The order of levels in a linear-plus-quartic potential in three dimensions

(a) A particle in three dimensions has H = −∇² + V with V = r⁴/2 + 4r (ħ²/2m = 1). Let E(n, ℓ) be the level with n radial nodes and angular momentum ℓ ≥ 0. Place E(1, 0) among the nodeless levels E(0, ℓ).
(b) Place E(1, 1) among the nodeless levels E(0, ℓ). The rest is as in (a).

Bounds are rounded outwards (lower ones down, upper ones up). Percentages come from the rounded numbers as printed.

(a) Sector ℓ = 0. Here ∇²ψ = ψ″ + 2ψ′/r, with weight r². The harmonic potential V₀ = 1521r²/400 has levels eₙ = (39/20)(4n + 3). Since
  V − V₀ + 1/15 = r⁴/2 − 1521r²/400 + 4r + 1/15 = r(r − 8/5)²(r/2 + 8/5) + (3/80)(r − 4/3)² + r/250 ≥ 0
min–max gives E(1, 0) ≥ 273/20 − 1/15 = 163/12.

Take φ = r² e^(−4r) and the orthogonal χ = (r − 7/8)φ. Matrix elements are taken as (g, Hh) = ∫(g′h′ + Vgh). Averaging over the normalized φ², ⟨rⁿ⁺¹⟩/⟨rⁿ⟩ = (n + 7)/8, so ⟨1/r²⟩ = 32/15, ⟨1/r⟩ = 4/3, ⟨r⟩ = 7/8, ⟨r²⟩ = 7/8, ⟨r³⟩ = 63/64, ⟨r⁴⟩ = 315/256, ⟨r⁵⟩ = 3465/2048 and ⟨r⁶⟩ = 10395/4096. Then
  (φ, Hφ) = ⟨r⁴/2 + 4r + 16 − 16/r + 4/r²⟩ = 315/512 + 7/2 + 16 − 64/3 + 128/15 = 18727/2560
  (φ, Hχ) = ⟨r⁵/2 − 7r⁴/16 + 4r² + 25r/2 − 34 + 20/r − 7/(2r²)⟩ = 3465/4096 − 2205/4096 + 7/2 + 175/16 − 34 + 80/3 − 112/15 = −281/5120
  (χ, Hχ) = ⟨r⁶/2 − 7r⁵/8 + 49r⁴/128 + 4r³ + 9r² − 783r/16 + 225/4 − 91/(4r) + 49/(16r²)⟩ = 10395/8192 − 24255/16384 + 15435/32768 + 63/16 + 63/8 − 5481/128 + 225/4 − 91/3 + 98/15 = 278813/163840
  ‖χ‖² = ⟨r² − 7r/4 + 49/64⟩ = 7/8 − 49/32 + 49/64 = 7/64
The Ritz values solve (E − 18727/2560)(E − 278813/17920) = 78961/2867200, so E(0, 0) ≤ 204951/17920 − √((36931/8960)² + 78961/2867200) < 7.32 and E(1, 0) ≤ 204951/17920 + √((36931/8960)² + 78961/2867200) < 15.57.

Sector ℓ = 1, where ψ = rf(r) times a harmonic and the weight is r⁴. The state f = e^(−a²r²/2) has ⟨rⁿ⁺²⟩/⟨rⁿ⟩ = (n + 5)/(2a²) and ⟨r⟩ = 8/(3√π·a), and kinetic energy 5a²/2. So ⟨H⟩ = 5a²/2 + 35/(8a⁴) + 32/(3√π·a), which has a minimum near a = 1.37, and a = 4/3 gives E(0, 1) ≤ 40/9 + 2835/2048 + 8/√π < 10.35.

Sector ℓ = 3, where ψ = r³f(r) times a harmonic and the weight is r⁸. Here H ≥ inf U with U = V + div W − W² and div W = W′ + 8W/r. For W = 2r,
  div W = 18 and W² = 4r²
  U = r⁴/2 − 4r² + 4r + 18
  U − 52/3 = r⁴/2 − 4r² + 4r + 2/3 = r(r − 5/3)²(r/2 + 5/3) + (1/6)(r − 2)² + r/27 ≥ 0
so E(0, 3) ≥ 52/3 > 17.33.

So E(0, 1) < E(1, 0) < E(0, 3), with 13.58 ≤ E(1, 0) ≤ 15.57, a width of 27% of its numerical height above E(0, 0). These bounds don't place E(0, 2). Numerically (uncertified), E(1, 0) ≈ 14.130, E(0, 0) ≈ 6.639, E(0, 1) ≈ 10.320, E(0, 2) ≈ 14.052 and E(0, 3) ≈ 17.906.

(b) Sector ℓ = 1. Writing ψ = rYf(r), with Y a spherical harmonic, makes f a radial function in 5 dimensions, with ∇²f = f″ + 4f′/r and weight r⁴. The harmonic potential V₀ = 4r² has levels eₙ = 2(4n + 5). Since
  V − V₀ + 3/5 = r⁴/2 − 4r² + 4r + 3/5 = r(r − 5/3)²(r/2 + 5/3) + (1/6)(r − 17/9)² + 13/2430 ≥ 0
min–max gives E(1, 1) ≥ 18 − 3/5 = 87/5.

Take φ = r³ e^(−5r) and the orthogonal χ = (r − 11/10)φ. Averaging over the normalized φ², ⟨rⁿ⁺¹⟩/⟨rⁿ⟩ = (n + 11)/10, so ⟨1/r²⟩ = 10/9, ⟨1/r⟩ = 1, ⟨r⟩ = 11/10, ⟨r²⟩ = 33/25, ⟨r³⟩ = 429/250, ⟨r⁴⟩ = 3003/1250, ⟨r⁵⟩ = 9009/2500 and ⟨r⁶⟩ = 18018/3125. Then
  (φ, Hφ) = ⟨r⁴/2 + 4r + 25 − 30/r + 9/r²⟩ = 3003/2500 + 22/5 + 25 − 30 + 10 = 26503/2500
  (φ, Hχ) = ⟨r⁵/2 − 11r⁴/20 + 4r² + 103r/5 − 125/2 + 45/r − 99/(10r²)⟩ = 9009/5000 − 33033/25000 + 132/25 + 1133/50 − 125/2 + 45 − 11 = −497/6250
  (χ, Hχ) = ⟨r⁶/2 − 11r⁵/10 + 121r⁴/200 + 4r³ + 81r²/5 − 2254r/25 + 493/4 − 627/(10r) + 1089/(100r²)⟩ = 9009/3125 − 99099/25000 + 363363/250000 + 858/125 + 2673/125 − 12397/125 + 493/4 − 627/10 + 121/10 = 523593/250000
  ‖χ‖² = ⟨r² − 11r/5 + 121/100⟩ = 33/25 − 121/50 + 121/100 = 11/100
The Ritz values solve (E − 26503/2500)(E − 523593/27500) = 247009/4296875, so E(0, 1) ≤ 407563/27500 − √((11603/2750)² + 247009/4296875) < 10.60 and E(1, 1) ≤ 407563/27500 + √((11603/2750)² + 247009/4296875) < 19.05.

Sector ℓ = 2, where ψ = r²f(r) times a harmonic and the weight is r⁶. The state f = e^(−a²r²/2) has ⟨rⁿ⁺²⟩/⟨rⁿ⟩ = (n + 7)/(2a²) and ⟨r⟩ = 16/(5√π·a), and kinetic energy 7a²/2. So ⟨H⟩ = 7a²/2 + 63/(8a⁴) + 64/(5√π·a), which has a minimum near a = 1.39, and a = 4/3 gives E(0, 2) ≤ 56/9 + 5103/2048 + 48/(5√π) < 14.14.

Sector ℓ = 4, where ψ = r⁴f(r) times a harmonic and the weight is r¹⁰. Here H ≥ inf U with U = V + div W − W² and div W = W′ + 10W/r. For W = 2r,
  div W = 22 and W² = 4r²
  U = r⁴/2 − 4r² + 4r + 22
  U − 64/3 = r⁴/2 − 4r² + 4r + 2/3 = r(r − 5/3)²(r/2 + 5/3) + (1/6)(r − 2)² + r/27 ≥ 0
so E(0, 4) ≥ 64/3 > 21.33.

So E(0, 2) < E(1, 1) < E(0, 4), with 17.40 ≤ E(1, 1) ≤ 19.05, a width of 21% of its numerical height above E(0, 1). These bounds don't place E(0, 3). Numerically (uncertified), E(1, 1) ≈ 18.236, E(0, 1) ≈ 10.320, E(0, 2) ≈ 14.052, E(0, 3) ≈ 17.906 and E(0, 4) ≈ 21.899.